Ground state of 3 logarithmic charges on the half-line x > −6 beside 2 fixed charges

3 classical unit charges move on the half-line x > −6, with the pair energy −ln|x − x′|. Each also has the energy U(x) = (1/2)x − (3/2) ln|x + 6| − (1/2) ln|x|, from a uniform field, a charge 3/2 fixed at −6 and a charge 1/2 fixed at 0. Find the lowest energy E₀, and how many charges lie on each side of 0.

Bounds, including the cost of any other n, are rounded outwards (lower ones down, upper ones up). Gaps come from the printed bounds.

With the order fixed, and the number n of charges left of 0, every term is convex, so the energy lies above its tangent plane and a stationary point is that sector's minimum. Following Stieltjes, let y = Π(x − x_i). The force on x_i from the other mobile charges is y″/(2y′), and must equal U′ = 1/2 − (3/2)/(x + 6) − (1/2)/x. So (x² + 6x)y″ + (−x² − 2x + 6)y′ vanishes at all 3 zeros of y, and is a multiple of y. The leading power fixes the factor as −3x + λ, with λ still free.

Moving −3xy to the left leaves a tridiagonal eigenvalue problem for λ:
1 ↦ 3x
x ↦ 2x² − 2x + 6
x² ↦ x³ − 2x² + 24x
x³ ↦ 54x²
The leading minors of λ minus this matrix, by the three-term recursion, are
λ
λ² + 2λ − 18
λ³ + 4λ² − 62λ − 36
λ⁴ + 4λ³ − 116λ² − 144λ + 972

The last has 4 real roots. Each gives a y with a different n, as isolating its zeros in interval arithmetic shows, so every sector is covered. Σx and E use the unrounded zeros.
λ | Σx | zeros | n | E, at least
−12.07 | 12.07 | 0.633, 3.235, 8.202 | 0 | −10.1114
−3.552 | 3.552 | −4.3, 1.499, 6.353 | 1 | −13.3725
2.48 | −2.48 | −4.695, −2.396, 4.611 | 2 | −14.089624
9.141 | −9.141 | −4.948, −3.202, −0.991 | 3 | −12.7099
Each sector attains its E, so −14.089624 ≤ E₀ ≤ −14.089623, with n = 2. Any other n costs at least 0.71 more. For n = 2, y ≈ x³ + 2.480x² − 21.44x − 51.87.

Cluster bounds, for comparison. Averaging over all subsets of m charges, E is 6/(m(m − 1)) times the mean energy of a subset in the weaker field tU, with t = (m − 1)/2. The same equation gives a subset's minimum. The last column is the gap per pair, relative to the unit coupling.
m | t | best positions | minimum | factor | lower bound | gap
2 | 1/2 | −4.243, 4.243 | −5.02870 | 3 | −15.087 | 33%